Anticommutation bounds for the Γ model on a ring of 12

With Pauli matrices X, Y, Z on 12 sites, H is the sum of
−YᵢZⱼ − ZᵢYⱼ on i–j = 1–2, 4–5, 6–7, 8–9, 11–12
−XᵢZⱼ − ZᵢXⱼ on i–j = 1–12, 2–3, 10–11
−XᵢYⱼ − YᵢXⱼ on i–j = 3–4, 5–6, 7–8, 9–10
Bound its lowest eigenvalue E₀.

Bounds, including those on the stars' eigenvalues, are rounded outwards (lower ones down, upper ones up). Percentages come from the printed bounds.

The 24 terms alone give E₀ ≥ −24×1 = −24. If strings P anticommute in pairs, (Σ cP)² = Σ c². Split H into such groups, and add up their minima:
  −Y₁Z₂ − Z₁X₁₂ ≥ −√2
  −Z₁Y₂ − X₂Z₃ ≥ −√2
  −Y₄Z₅ − Y₅X₆ ≥ −√2
  −Z₄Y₅ − X₃Y₄ ≥ −√2
  −Y₆Z₇ − X₇Y₈ ≥ −√2
  −Z₆Y₇ − X₅Y₆ ≥ −√2
  −Y₈Z₉ − Y₉X₁₀ ≥ −√2
  −Z₈Y₉ − Y₇X₈ ≥ −√2
  −Y₁₁Z₁₂ − Z₁₀X₁₁ ≥ −√2
  −Z₁₁Y₁₂ − X₁Z₁₂ ≥ −√2
  −Z₂X₃ − Y₃X₄ ≥ −√2
  −X₁₀Z₁₁ − X₉Y₁₀ ≥ −√2
So E₀ ≥ −12×√2 ≥ −16.971.

Or split H into stars, each with half of each of one site's bonds. Their lowest eigenvalues are at least −1.367 for {1…12}, so E₀ ≥ −16.404.

From above, take a stabilizer state with Y₁Z₂ = Z₁Y₂ = Y₁₁Z₁₂ = Z₁₁Y₁₂ = X₃Y₄ = Y₃X₄ = X₅Y₆ = Y₅X₆ = X₇Y₈ = Y₇X₈ = X₉Y₁₀ = Y₉X₁₀ = +1. The other 12 terms average 0, as each anticommutes with one of these (Y₄Z₅ with Y₃X₄, Z₄Y₅ with X₃Y₄, Y₆Z₇ with Y₅X₆, Z₆Y₇ with X₅Y₆, Y₈Z₉ with Y₇X₈, Z₈Y₉ with X₇Y₈, X₁Z₁₂ with Y₁Z₂, Z₁X₁₂ with Y₁Z₂, …). So E₀ ≤ −12×1 = −12.

A Lanczos vector on 4096 states certifies E₀ ≤ −14.49203. Relative to that upper bound, the groups are 17% off, the stars 13% and the stabilizer state 17%. A moment bound minimizes ⟨H⟩ requiring only ⟨O†O⟩ ≥ 0, for O in the span of 1 and:
  the 36 single Paulis (306 moments after symmetry): no gain over −24
  the 24 terms, knowing only which anticommute (Lovász): E₀ ≥ −16.971, 17% off
  the terms, with their true products (138 moments): E₀ ≥ −16.971, 17% off
  + all strings on a site or bond (2520 moments, 6 s): E₀ ≥ −14.909, 2.9% off
  + products of touching terms (3572 moments, 13 s): E₀ ≥ −14.762, 1.9% off

Uncertified means of each type of term:
term | Lovász | last relaxation | a ground state
YZ | 0.707 | 0.611 | 0.601
ZY | 0.707 | 0.611 | 0.601
XZ | 0.707 | 0.620 | 0.606
ZX | 0.707 | 0.620 | 0.606
XY | 0.707 | 0.616 | 0.605
YX | 0.707 | 0.616 | 0.605